Ground-state bootstrap of a soft mode with two components

On the whole of ℝ², with ħ = 1, H = ½(p_x² + p_y²) + V and
  V = −0.5(x² + y²) + 0.25(x² + y²)² − 2x²y² + 0.5(x² + y²)³ − 3(x + y) − 0.5x².
Bound the ground energy E₀ on both sides.

Bounds, including derived ones, are rounded outwards (lower ones down, upper ones up). Widths, growth factors and percentages come from the printed numbers, and keep two significant digits.

Expanded, V = 0.5x⁶ + 1.5x⁴y² + 1.5x²y⁴ + 0.5y⁶ + 0.25x⁴ − 1.5x²y² + 0.25y⁴ − x² − 0.5y² − 3x − 3y. The partial derivatives of V are
  V_x = 3x⁵ + 6x³y² + 3xy⁴ + x³ − 3xy² − 2x − 3
  V_y = 3x⁴y + 6x²y³ + 3y⁵ − 3x²y + y³ − y − 3
Stationarity, ⟨[H, O]⟩ = 0, gives
  O = xp_x: ⟨p_x²⟩ = 3⟨x⁶⟩ + 6⟨x⁴y²⟩ + 3⟨x²y⁴⟩ + ⟨x⁴⟩ − 3⟨x²y²⟩ − 2⟨x²⟩ − 3⟨x⟩
  O = yp_y: ⟨p_y²⟩ = 3⟨x⁴y²⟩ + 6⟨x²y⁴⟩ + 3⟨y⁶⟩ − 3⟨x²y²⟩ + ⟨y⁴⟩ − ⟨y²⟩ − 3⟨y⟩
  O = p_x: 3⟨x⁵⟩ + 6⟨x³y²⟩ + 3⟨xy⁴⟩ + ⟨x³⟩ − 3⟨xy²⟩ − 2⟨x⟩ − 3 = 0
  O = p_y: 3⟨x⁴y⟩ + 6⟨x²y³⟩ + 3⟨y⁵⟩ − 3⟨x²y⟩ + ⟨y³⟩ − ⟨y⟩ − 3 = 0
So E₀ = ⟨ε⟩, with ε = 2x⁶ + 6x⁴y² + 6x²y⁴ + 2y⁶ + 0.75x⁴ − 4.5x²y² + 0.75y⁴ − 2x² − y² − 4.5x − 4.5y.

Every state has ⟨O†O⟩ ≥ 0, and the ground state also has ⟨O†[H, O]⟩ ≥ 0, as O cannot lower its energy. For O = ∂_x + W, with a polynomial W, these are ⟨P⟩ ≥ 0 and ⟨N⟩ ≥ 0, where
  P = xV_x + W² − W_x, N = ½V_xx − 2WV_x + 0.5|∇W|², and likewise in the other variables.

From below:
  O = ∂_x − 1.5 + 0.76x + 0.02y + 0.72x² + 0.32xy − 0.46y² + 0.64x³ − 0.07x²y + 0.51xy² + 0.33y³: P₁ = 3.4096x⁶ − 0.0896x⁵y + 6.6577x⁴y² + 0.351x³y³ + 3.2139x²y⁴ + 0.3366xy⁵ + 0.1089y⁶ + 0.9216x⁵ + 0.3088x⁴y + 0.1008x³y² + 0.866x²y³ − 0.258xy⁴ − 0.3036y⁵ + 2.4912x⁴ + 0.38x³y − 2.7876x²y² + 0.2276xy³ + 0.2248y⁴ − 0.8256x³ + 0.7252x²y − 2.2164xy² − 1.0084y³ − 5.5024x² − 0.7896xy + 0.8704y² − 6.72x − 0.38y + 1.49
  O = ∂_y − 1.4 + 0.02x + 0.99y − 0.51x² + 0.38xy + 0.57y² + 0.38x³ + 0.39x²y − 0.01xy² + 0.66y³: P₂ = 0.1444x⁶ + 0.2964x⁵y + 3.1445x⁴y² + 0.4938x³y³ + 6.5149x²y⁴ − 0.0132xy⁵ + 3.4356y⁶ − 0.3876x⁵ − 0.109x⁴y + 0.7398x³y² − 0.2362x²y³ + 0.4902xy⁴ + 0.7524y⁵ + 0.2753x⁴ + 0.3804x³y − 2.6652x²y² + 0.4398xy³ + 2.6317y⁴ − 1.0844x³ − 2.0866x²y + 0.8032xy² − 0.7194y³ + 1.0384x² − 1.0044xy − 3.5959y² − 0.436x − 6.912y + 0.97
  ε − 0.501P₁ − 0.492P₂ + 0.007V_x − 0.016V_y = 0.2207456x⁶ − 0.1009392x⁵y + 1.1173983x⁴y² − 0.4188006x³y³ + 1.1845053x²y⁴ − 0.1621422xy⁵ + 0.2551259y⁶ − 0.2500224x⁵ − 0.1490808x⁴y − 0.3724824x³y² − 0.4136556x²y³ − 0.0909204xy⁴ − 0.2660772y⁵ − 0.6335388x⁴ − 0.3775368x³y − 1.792134x²y² − 0.3304092xy³ − 0.6574212y⁴ + 0.9541504x³ + 0.711282x²y + 0.694242xy² + 0.8431532y³ + 0.2458096x² + 0.8897544xy + 0.3331124y² − 0.932768x − 0.892916y − 1.19673
This is −1.609 plus a sum of squares, whose exact Gram matrix has size 10.
Hence E₀ ≥ −1.609.

Give weight 1 to x and y and weight 3 to each momentum. Both conditions, for all O up to a total weight, and stationarity, for products of two such O, form a semidefinite program in the moments. Its least and greatest ⟨H⟩ bound E₀, and its duals are checked exactly. The width between the bounds is relative to the zero-point energy, E₀ − min V ≈ 3.68.

constraints | free moments | lower | upper | width | seconds
⟨V⟩ with position moments only | 27 | −5.2180 | none | — | 0.02
weight 3, without ⟨O†[H, O]⟩ ≥ 0 | 24 | −1.596 | none | — | 0.03
weight 3 (12 operators) | 33 | −1.596 | −0.49 | 0.30 | 0.08
weight 4 (21 operators) | 60 | −1.5392 | −1.5273 | 0.0032 | 0.3
weight 5 (33 operators) | 94 | −1.535425 | −1.53484 | 1.6×10⁻⁴ | 1
weight 6 (51 operators) | 126 | −1.5353432 | −1.535329 | 3.9×10⁻⁶ | 5
weight 7 (75 operators) | 177 | −1.53533931 | −1.53533927 | 1.1×10⁻⁸ | 19

Trial states give E₀ ≤ −1.462 (Hartree product) and E₀ ≤ −1.53533929 (44 oscillator states a variable). The bootstrap's upper bound passes the first at weight 4.

With constraints left out at weight 4, each bound's distance from the opposite end of the best interval, [−1.53533931, −1.53533929], grows by the factor in brackets:

restriction | lower | upper
no O above weight 3 mixes variables | −1.566 (×7.9) | −1.27 (×33)
⟨O†O⟩ only without momenta | −2.80 (×330) | −1.301 (×29)
⟨O†O⟩ only to weight 3 | −1.596 (×16) | −1.00 (×67)
no O of weight 4 acts on x | −1.580 (×12) | −0.89 (×80)
no O of weight 4 acts on y | −1.579 (×11) | −0.98 (×69)

The same constraints bound other means. The further columns are uncertified.

mean of | certified at weight 4 | a loose optimum at weight 3, without ⟨O†[H, O]⟩ ≥ 0 | Hartree product state
x | [0.6669, 0.6724] | 0.67 | 0.66
y | [0.5843, 0.5894] | 0.58 | 0.57
x² | [0.6127, 0.6178] | 0.61 | 0.60
y² | [0.5135, 0.5181] | 0.51 | 0.49
xy | [0.3647, 0.3698] | 0.36 | 0.38
x⁴ | [0.6575, 0.6663] | 0.67 | 0.62
p_x² | [1.701, 1.723] | 1.65 | 1.73

The variance of y is at least 0.166, so the dipole sum rule makes its polarizability at least 4 × 0.166² ≥ 0.110. A Gaussian with variances 0.13 and 0.14, centred at (0.67, 0.58), gives E₀ ≤ −1.301, above the best upper bound by 6.4% of the zero-point energy. The harmonic approximation min V + ½Σω, with min V ≈ −5.218 and ω ≈ 3.06, 5.15, gives −1.113, which is provably too high.